A gap from dropping squares of the density: the π electrons of vinyl fluoride with its C2–H6 bond stretched to 2.25 Å

Vinyl fluoride (C₂H₃F, SMILES C=CF, with its heavy atoms numbered from the left), with its C2–H6 bond stretched from 1.08 to 2.25 Å. Bond lengths in Å: C1–C2 1.31. We keep 4 electrons in 3 localized RHF/def2-SVP orbitals, and freeze the other 20. Filled in the mean field: 1 = p(F), 2 = π(C1–C2). Empty: 3 = π*(C1–C2).
H = Σ h_pq E_pq + ½ Σ (pq|rs) (E_pq E_rs − δ_qr E_ps), where E_pq = a†_p↑ a_q↑ + a†_p↓ a_q↓. It is defined by these rounded integrals, in millihartree, with h_pq = h_qp and (pq|rs) = (qp|rs) = (rs|pq). Any others are small, and are set to zero.
h11 = −2124, h22 = −1452, h33 = −1179, h12 = −91, h13 = −70, h23 = 131
(11|11) = 883, (11|22) = 278, (11|33) = 314, (22|22) = 468, (22|33) = 471, (33|33) = 500
(12|12) = 4, (13|13) = 25, (23|23) = 138
(11|12) = 7, (11|13) = 105, (11|23) = −64, (22|12) = −1, (22|13) = −28, (22|23) = −3, (33|12) = 1, (33|13) = −26, (33|23) = −13
(12|13) = −1, (12|23) = −20, (13|23) = −6

The aim is a proved window on the lowest singlet level, with a gap that comes from an operator below H whose levels can be written down. The exact low levels and their states were computed first, by diagonalization. No proof relies on them, but they were used to pose the problem, and help to choose where to start, which bounds to try or keep and when to stop. A ket such as |2ud⟩ is the normalized, spin-adapted configuration with those occupations n1, n2, …, where u and d are single electrons that raise and lower the running spin by ½ (Condon–Shortley phases, creators in orbital order). Numbers are shown rounded, so 0.00 need not be exactly zero, and bounds are rounded outwards. Any number whose inputs aren't all shown comes from unrounded values, and a list of the lowest or largest may stop within a tie.

Setting up
E₁ ≤ E₂ ≤ … are the levels of H on the 6 singlet configurations of 4 electrons.
Measure energies from ⟨220|H|220⟩ = 2h11 + 2h22 + (11|11) + (22|22) + 4(11|22) − 2(12|12) = −2·2124 − 2·1452 + 883 + 468 + 4·278 − 2·4 = −4697. The mean field of |220⟩, F_pq = h_pq + Σ_r n_r [(pq|rr) − ½(pr|rq)], has F11 = −689, F22 = −432, F33 = 228 and F12 = −85, with the rest at most 1 in size.
The lowest diagonal energies:
  |220⟩ at 0
  ⟨2ud|H|2ud⟩ = F33 − F22 − (22|33) + 2(23|23) = 228 + 432 − 471 + 2·138 = 465 (π → π*)
  ⟨u2d|H|u2d⟩ = F33 − F11 − (11|33) + 2(13|13) = 228 + 689 − 314 + 2·25 = 653 (p(F) → π*)
  |202⟩ at 680

A trial state for E₁
Let ψ be the normalized lowest state in a trial space of selected configurations, with the mean μ (an upper bound), the residual r = (H − μ)ψ and the variance σ² = |r|². Select |220⟩. Then μ = 0.0 and σ² = 19740. Adding a configuration f, with residual r and Δ = H_ff − μ, should lower μ by the second-order gain √(Δ²/4 + r²) − Δ/2 ≈ r²/Δ. Each addition cancels its share of σ², but brings new residuals.
Candidates to add:
  |202⟩ (π² → π*²): r = 138, Δ = 680, gain 27, share 96%
  |022⟩: r = 25, Δ = 2011, gain 0.31, share 3%
Add |202⟩, the best one of these for μ. Then μ = −26.9 and σ² = 1460. Instead, |022⟩ gives μ = −0.3, σ² = 19100. If the first level is E and the second is at least β > μ, then ⟨(H − E)(H − β)⟩ ≥ 0 gives Temple's bound E ≥ μ − σ²/(β − μ), whose last term is the loss.

Dropping every square
For any occupations ν, put ρ_pp = n_p − ν_p and, for p < q, ρ_pq = E_pq + E_qp. With a and b running over these pairs, H = c + Σ u_a ρ_a + W, where W = ½ Σ (a|b) ρ_a ρ_b and u_pq = h_pq + Σ_r [ν_r (pq|rr) − ½(pr|rq)]. Any part of W with a positive definite matrix is a sum of squares and can be dropped, as in Onsager's argument.
Take ν from |220⟩, so that u_pq = F_pq + ½ Σ_r (ν_r − 1)(pr|rq):
  u11 = −689 + ½(883 + 4 − 25) = −258
  u22 = −432 + ½(4 + 468 − 138) = −265
  u33 = 228 + ½(25 + 138 − 500) = 59.5
  u13 = −1 + ½(105 − 20 + 26) = 54.5
  u12 = −79, u23 = 5.5
There W has the mean ½ Σ (pq|pq)⟨ρ_pq²⟩ = 25 + 138 = 163, so c = −163. The rounded matrix (a|b) is positive definite, by an exact check, once 0.5 is added to each (pq|pq) with p < q. As ρ_pq² ≤ 4, this shows that W ≥ −½·0.5·4·3 = −3. That leaves the one-electron operator 880 + Σ u_pq E_pq. Rotating the orbitals to diagonalize u turns its diagonal into −187.3, −345.0 and 68.8. The lowest fillings in this sector:
  220, one singlet: 880 − 2·187.3 − 2·345.0 = −184.6
  121, one singlet: −184.6 + 187.3 + 68.8 = 71.5
  211, one singlet: −184.6 + 345.0 + 68.8 = 229.2
So E₁ ≥ −185 and E₂ ≥ 71. With β = 71, E₁ ≥ −26.9 − 1460/97.9 = −41.9.

Keeping squares within bonds
To keep more, split the orbitals into pieces, and keep back from W some squares within single pieces. Borrow ½ε ρ_pq² for each pair across pieces, with ε the least whole number that makes the rest positive definite given Σ ρ_pp = 0. For such a pair u ρ_pq − ½ε ρ_pq² ≥ −(|u| + ε) m, where m can be n_p + n_q, 2 or 4 − n_p − n_q, and we take these for ν_p + ν_q below, at and above 2. What remains is a sum of independent pieces, whose levels add.
The pieces are (2,3) and orbital 1. With nothing kept, ε = 1 and level 2 is β = −37, with three electrons in (2,3) and one electron in orbital 1. Each round scans a grid of multiples for each square, and a grid of changes to all of them at once. Each row is the best of one scan.
Changing these multiples of squares, with any others as they were (a negative one is borrowed):
  45ρ23²: ε = 5, β = −4
  10(ρ22 + ρ33)²: ε = 1, β = −29.5
  40ρ23² and 50(ρ22 + ρ33)²: ε = 4, β = 44
Keep 40ρ23² and 50(ρ22 + ρ33)². Level 2 then has three electrons in (2,3) and one electron in orbital 1.
Changing these multiples of squares:
  45ρ23²: ε = 5, β = 46
  150(ρ22 + ρ33)²: ε = 15, β = 88
  45ρ23² and 100(ρ22 + ρ33)²: ε = 7, β = 90
Keep 45ρ23² and 100(ρ22 + ρ33)². Level 2 then has three electrons in (2,3) and one electron in orbital 1.
Changing these multiples of squares:
  50ρ23²: ε = 10, β = 86
  150(ρ22 + ρ33)²: ε = 15, β = 108
  50ρ23² and 150(ρ22 + ρ33)²: ε = 17, β = 115
Keep 50ρ23² and 150(ρ22 + ρ33)². Level 2 then has three electrons in (2,3) and one electron in orbital 1. Another round finds nothing worth keeping.
Keeping 50ρ23² + 150(ρ22 + ρ33)², an exact check allows ε = 17. The pairs across pieces take c to −306 and the u_pp to −162, −169 and 59.5. Each piece's levels, for 0, 1, 2, … electrons:
  (2,3): 938; 369, 598; singlets 79, 428, 578 and triplet 228.5; 259, 488; 719
  orbital 1: 324; 162; 0
The lowest sums that can be a singlet:
  nothing excited: −306 + 78.97 + 0 = −227.03
  three electrons in (2,3) and one electron in orbital 1: −306 + 259.4 + 162 = 115.4
  the second singlet of (2,3): −306 + 428 + 0 = 122.0
So E₁ ≥ −228 and E₂ ≥ 115. With β = 115, E₁ ≥ −26.94 − 1460/142 = −37.3.
Keeping the Coulomb terms was also tried, but no try beats the β = −40.5 of a diagonal bound without them (computed), so it isn't used. Treating the lowest few configurations exactly was also tried, and gives β = 240 in the best try (computed), but the simpler bounds above are kept.

Improving the trial state for E₁
Candidates to add:
  |u2d⟩: r = −0.19·28.3 − 0.981·1.4 = −6.8, Δ = 680, gain 0.068, share 3%
  |ud2⟩ (p(F) π → π*²): r = 0.192·107 + 0.981·8.5 = 28.9, Δ = 979, gain 0.85, share 57%
  |022⟩ (p(F)² → π*²): r = 0.981·25 − 0.19·4 = 24, Δ = 2038, gain 0.28, share 39%
Add |ud2⟩ and |022⟩, the best two of these for the window. Then μ = −28.173 and σ² = 27.9. So E₁ ≥ −28.1728 − 27.9/143.2 = −28.368.

Result
So E₁ lies in [−28.368, −28.172], a window of 0.196. Diagonalization gives E₁ = −28.2320 and E₂ = 436 (computed).
Temple's loss with each β, for the states with σ² = 1460 and 27.9:
  no squares kept, β = 71: 15 and 0.28
  squares within bonds, β = 115: 10 and 0.19
  the exact E₂, β = 436: 3.2 and 0.060

A second case: two C–H σ bonds of vinyl fluoride with the three bonds at C1 each 8° out of plane

Vinyl fluoride (C₂H₃F, SMILES C=CF, with its heavy atoms numbered from the left), with the three bonds at C1 each 8° out of plane. Bond lengths in Å: C1–H4 1.07; C1–H5 1.08. We keep 4 electrons in 4 localized RHF/def2-SVP orbitals, and freeze the other 20. Filled in the mean field: 1 = σ(C1–H4), 2 = σ(C1–H5). Empty: 3 = σ*(C1–H4), 4 = σ*(C1–H5).
Now H has these integrals:
h11 = −2185, h22 = −2178, h33 = −1293, h44 = −1289, h12 = −129, h13 = −184, h14 = −46, h23 = −47, h24 = −185, h34 = −45
(11|11) = 698, (11|22) = 404, (11|33) = 642, (11|44) = 413, (22|22) = 698, (22|33) = 414, (22|44) = 641, (33|33) = 644, (33|44) = 423, (44|44) = 643
(12|12) = 15, (13|13) = 152, (14|14) = 20, (23|23) = 20, (24|24) = 152, (34|34) = 21
(11|12) = 16, (11|13) = 6, (11|14) = −1, (11|23) = 28, (11|24) = 97, (11|34) = 2, (22|12) = 17, (22|13) = 96, (22|14) = 28, (22|24) = 6, (22|34) = 2, (33|12) = 10, (33|13) = −4, (33|14) = −2, (33|23) = 21, (33|24) = 102, (33|34) = −4, (44|12) = 11, (44|13) = 102, (44|14) = 21, (44|23) = −2, (44|24) = −4, (44|34) = −3
(12|13) = 9, (12|14) = 15, (12|23) = 15, (12|24) = 9, (12|34) = 13, (13|14) = 4, (13|23) = −6, (13|24) = 40, (13|34) = −8, (14|23) = 13, (14|24) = −5, (14|34) = 17, (23|24) = 4, (23|34) = 17, (24|34) = −8

The aim is a proved window on the lowest singlet level, with a gap that comes from an operator below H whose levels can be written down. Again the exact levels and states were used to pose the problem, and help to choose where to start, which bounds to try or keep and when to stop.

Setting up
E₁ ≤ E₂ ≤ … are the levels of H on the 20 singlet configurations of 4 electrons.
Measure energies from ⟨2200|H|2200⟩ = 2h11 + 2h22 + (11|11) + (22|22) + 4(11|22) − 2(12|12) = −2·2185 − 2·2178 + 698 + 698 + 4·404 − 2·15 = −5744. The mean field of |2200⟩ has F11 = −694, F22 = −687, F33 = 647, F44 = 647, F12 = −96 and F34 = −45, with the rest at most 1 in size.
The lowest diagonal energies:
  |2200⟩ at 0
  ⟨2ud0|H|2ud0⟩ = F33 − F22 − (22|33) + 2(23|23) = 647 + 687 − 414 + 2·20 = 960 (σ(C1–H5) → σ*(C1–H4))
  ⟨u20d|H|u20d⟩ = F44 − F11 − (11|44) + 2(14|14) = 647 + 694 − 413 + 2·20 = 968 (σ(C1–H4) → σ*(C1–H5))
  ⟨2u0d|H|2u0d⟩ = F44 − F22 − (22|44) + 2(24|24) = 647 + 687 − 641 + 2·152 = 997 (σ(C1–H5) → σ*(C1–H5))
  |u2d0⟩ at 1003, |udud⟩ at 1600

A trial state for E₁
Select |2200⟩. Then μ = 0.0 and σ² = 52200.
Candidates to add:
  |2002⟩ (σ(C1–H5)² → σ*(C1–H5)²): r = 152, Δ = 1749, gain 13, share 44%
  |uudd⟩: r = −47, Δ = 1872, gain 1.2, share 4%
  |udud⟩: r = −53, Δ = 1600, gain 1.8, share 5%
  |0220⟩ (σ(C1–H4)² → σ*(C1–H4)²): r = 152, Δ = 1760, gain 13, share 44%
Add |2002⟩ and |0220⟩, the best two of these for μ. Then μ = −25.95 and σ² = 5890.

Dropping every square
Take ν from |2200⟩, so that u_pq = F_pq + ½ Σ_r (ν_r − 1)(pr|rq):
  u11 = −694 + ½(698 + 15 − 152 − 20) = −423.5
  u22 = −687 + ½(15 + 698 − 20 − 152) = −416.5
  u33 = 647 + ½(152 + 20 − 644 − 21) = 400.5
  u44 = 647 + ½(20 + 152 − 21 − 643) = 401
  u12 = −96 + ½(16 + 17 + 6 + 5) = −74
  u13 = 3, u14 = −2.5, u23 = −2, u24 = 4, u34 = −37.5
There W has the mean ½ Σ (pq|pq)⟨ρ_pq²⟩ = 152 + 20 + 20 + 152 = 344, so c = −344. The rounded matrix (a|b) is positive definite, by an exact check, once 0.5 is added to each (pq|pq) with p < q. As ρ_pq² ≤ 4, this shows that W ≥ −½·0.5·4·6 = −6. That leaves the one-electron operator 1330 + Σ u_pq E_pq. Rotating the orbitals to diagonalize u turns its diagonal into −494.1, −346.0, 363.3 and 438.3. The lowest fillings in this sector:
  2200, one singlet: 1330 − 2·494.1 − 2·345.96 = −350.1
  2110, one singlet: −350.1 + 345.96 + 363.25 = 359.1
  2101, one singlet: −350.1 + 346.0 + 438.3 = 434.2
So E₁ ≥ −351 and E₂ ≥ 359. With β = 359, E₁ ≥ −25.95 − 5890/385 = −41.3.

Keeping squares within bonds
The pieces are (1,3) and (2,4). With nothing kept, ε = 1 and level 2 is β = 346, with three electrons in (1,3) and one electron in (2,4).
Changing these multiples of squares:
  35ρ13²: ε = 1, β = 381
  35ρ24²: ε = 1, β = 381
  10(ρ11 + ρ33)²: ε = 1, β = 347
  15ρ13², 15ρ24² and 50(ρ11 + ρ33)²: ε = 1, β = 426
Keep 15ρ13², 15ρ24² and 50(ρ11 + ρ33)². Level 2 then has three electrons in (1,3) and one electron in (2,4).
Changing these multiples of squares:
  20ρ13²: ε = 1, β = 431
  20ρ24²: ε = 1, β = 431
  25(ρ11 + ρ33)²: ε = 1, β = 401
  20ρ13², 20ρ24² and 25(ρ11 + ρ33)²: ε = 1, β = 411
Keep 20ρ13². Level 2 then has three electrons in (1,3) and one electron in (2,4). Another round finds nothing worth keeping.
Keeping 20ρ13² + 15ρ24² + 50(ρ11 + ρ33)², an exact check allows ε = 1. The pairs across pieces take c to −357 and the u_pp to −348.5, −341.5, 362 and 362.5. Each piece's levels, for 0, 1, 2, … electrons:
  (1,3): 897; 418, 1129; singlets 39, 790, 1462 and triplet 710.5; 432, 1143; 924
  (2,4): 683; 356, 1061; singlets 29, 764, 1439 and triplet 704; 377, 1082; 725
The lowest sums that can be a singlet:
  nothing excited: −357 + 38.9 + 29.3 = −288.8
  three electrons in (1,3) and one electron in (2,4): −357 + 432 + 356.5 = 431.5
  one electron in (1,3) and three electrons in (2,4): −357 + 418.5 + 377.5 = 439.0
So E₁ ≥ −289 and E₂ ≥ 431. With β = 431, E₁ ≥ −25.95 − 5890/457 = −38.9.

Keeping the Coulomb terms
For a diagonal bound, keep back C = ½κ Σ (pp|qq) ρ_pp ρ_qq − ½η Σ ρ_pp² from W, and borrow ½ε ρ_pq² for each p < q, with ε large enough that the rest is positive definite given Σ ρ_pp = 0. Since ρ_pq is at most m = 2 − |n_p + n_q − 2| in size, H is at least the diagonal B = c + Σ u_pp ρ_pp + C − Σ |u_pq| m − ½ε Σ m². Scan 21 pairs of κ and η. With β for level 2 of B, these rows have the best pair and some others:
  κ = 0 and η = 0: ε = 0.5, β = 340.5
  κ = 0.5 and η = 0: ε = 10.5, β = 295
  κ = 0.8 and η = 0: ε = 182.5, β = −1092
  κ = 1 and η = 5: ε = 4035.5, β = −47326
  κ = 1 and η = 10: ε = 1963, β = −22466
  κ = 1 and η = 20: ε = 927, β = −10054
  κ = 1 and η = 40: ε = 409, β = −3878
With κ = 0 and η = 0, an exact check allows ε = 0.5, and B is lowest in this sector for these occupations:
  2200, one singlet: −344 + 0 + 0 − 23 − 4 = −371
  2101, one singlet: −344 + 817.5 + 0 − 130 − 3 = 340.5
  2110, one singlet: −344 + 817 + 0 − 127.5 − 3 = 342.5
So E₁ ≥ −371 and E₂ ≥ 340. With β = 340, E₁ ≥ −25.95 − 5890/366 = −42.1.

Giving the squares back to the lowest configurations
On |2200⟩, |2u0d⟩, |2ud0⟩, |u2d0⟩ and |u20d⟩, B is −371, 340.5, 342.5, 347 and 350, whereas H_ff is 0, 997, 960, 1003 and 968. On the rest, B ≥ 1045. Of five such sets of lowest configurations that were tried, this one best combines a wide gap with a small matrix.
Let i and j run over a model space, and on the span of the other configurations let H be at least a diagonal matrix with entries b_f > e. Completing the square in their amplitudes folds them into the effective Hamiltonian M_ij = H_ij − Σ_f H_if H_fj/(b_f − e) (Löwdin's partitioning). As H − e has no more negative eigenvalues than M − e, and M falls as e rises, level k is at least the lesser of e and M's k-th eigenvalue.
Fold into |2200⟩, |2u0d⟩, |2ud0⟩, |u2d0⟩ and |u20d⟩, with b_f = B_f and e = 755. This e is a round value near the best one, which was found numerically. The largest terms:
  |20ud⟩: couplings 5.7, −10, 113, −9, −15; H_ff = 1872, b_f − e = 298
  |2002⟩: couplings 152, −14, −11, 0, −13; H_ff = 1749, b_f − e = 295
  |ud20⟩: couplings 8.5, 8, 116, 16, −17; H_ff = 1798, b_f − e = 304.5
  |ud02⟩: couplings 7.1, 16, −17, 8, 116; H_ff = 1801, b_f − e = 305.5
  |0220⟩: couplings 152, 0, −13, −16, −11; H_ff = 1760, b_f − e = 308
  |02ud⟩: couplings 5.7, −9, −15, −9, 112; H_ff = 1886, b_f − e = 312
Then:
  M11 = 0 − 152²/295 − 152²/308 − 53²/290.5 − … = −174
  M22 = 997 − 152²/1233.5 − 67²/1227 − 24²/299 − … = 969
  M33 = 960 − 116²/304.5 − 113²/298 − 33²/290.5 − … = 862
  M44 = 1003 − 152²/1227 − 67²/1233.5 − 24²/314 − … = 975
  M35 = 13 + 116·17/304.5 + 17·116/305.5 + 113·15/298 + … = 32
M's lower triangle:
  |2200⟩: −174
  |2u0d⟩: 5, 969
  |2ud0⟩: 9, −40, 862
  |u2d0⟩: 4, 52.3, 72.6, 974.7
  |u20d⟩: 10, 73.3, 31.9, −40.7, 872.8
Its eigenvalues are −174, 757, 891, 998 and 1032. So E₂ ≥ 755. With β = 755, E₁ ≥ −25.95 − 5890/781 = −33.5.

Improving the trial state for E₁
Candidates to add:
  |ud20⟩: r = 0.084·122 + 0.993·8.5 = 18.7, Δ = 1824, gain 0.19, share 6%
  |uudd⟩ (σ(C1–H4) σ(C1–H5) → σ*(C1–H4) σ*(C1–H5)): r = −0.993·46.77 + 0.085·69 + 0.0845·69 = −34.7, Δ = 1898, gain 0.63, share 20%
  |udud⟩: r = −0.9928·53 + 0.085·14 + 0.0845·14 = −50.2, Δ = 1626, gain 1.55, share 43%
  |ud02⟩: r = 0.085·122 + 0.993·7.1 = 17, Δ = 1827, gain 0.16, share 5%
  |0202⟩: r = 0.993·20 − 0.084·21 − 0.085·15 = 17, Δ = 2437, gain 0.12, share 5%
  |0022⟩ (σ(C1–H4)² σ(C1–H5)² → σ*(C1–H4)² σ*(C1–H5)²): r = −0.085·152 − 0.084·152 = −26, Δ = 3543, gain 0.19, share 11%
Add all but |ud20⟩ and |ud02⟩, the best four of these for the window. Then μ = −28.26 and σ² = 1010. So E₁ ≥ −28.262 − 1010/783 = −29.56. Choosing by gain gives μ = −28.285, σ² = 1056, E₁ ≥ −29.64.

Result
The states that were shown but not kept give E₁ ≤ −28.28. So E₁ lies in [−29.56, −28.28], a window of 1.28. Diagonalization gives E₁ = −28.790 and E₂ = 806 (computed).
Temple's loss with each β, for the states with σ² = 5890 and 1010:
  no squares kept, β = 359: 15 and 2.6
  squares within bonds, β = 431: 13 and 2.2
  Coulomb terms, β = 340: 16 and 2.7
  folding, β = 755: 7.5 and 1.3
  the exact E₂, β = 806: 7.1 and 1.2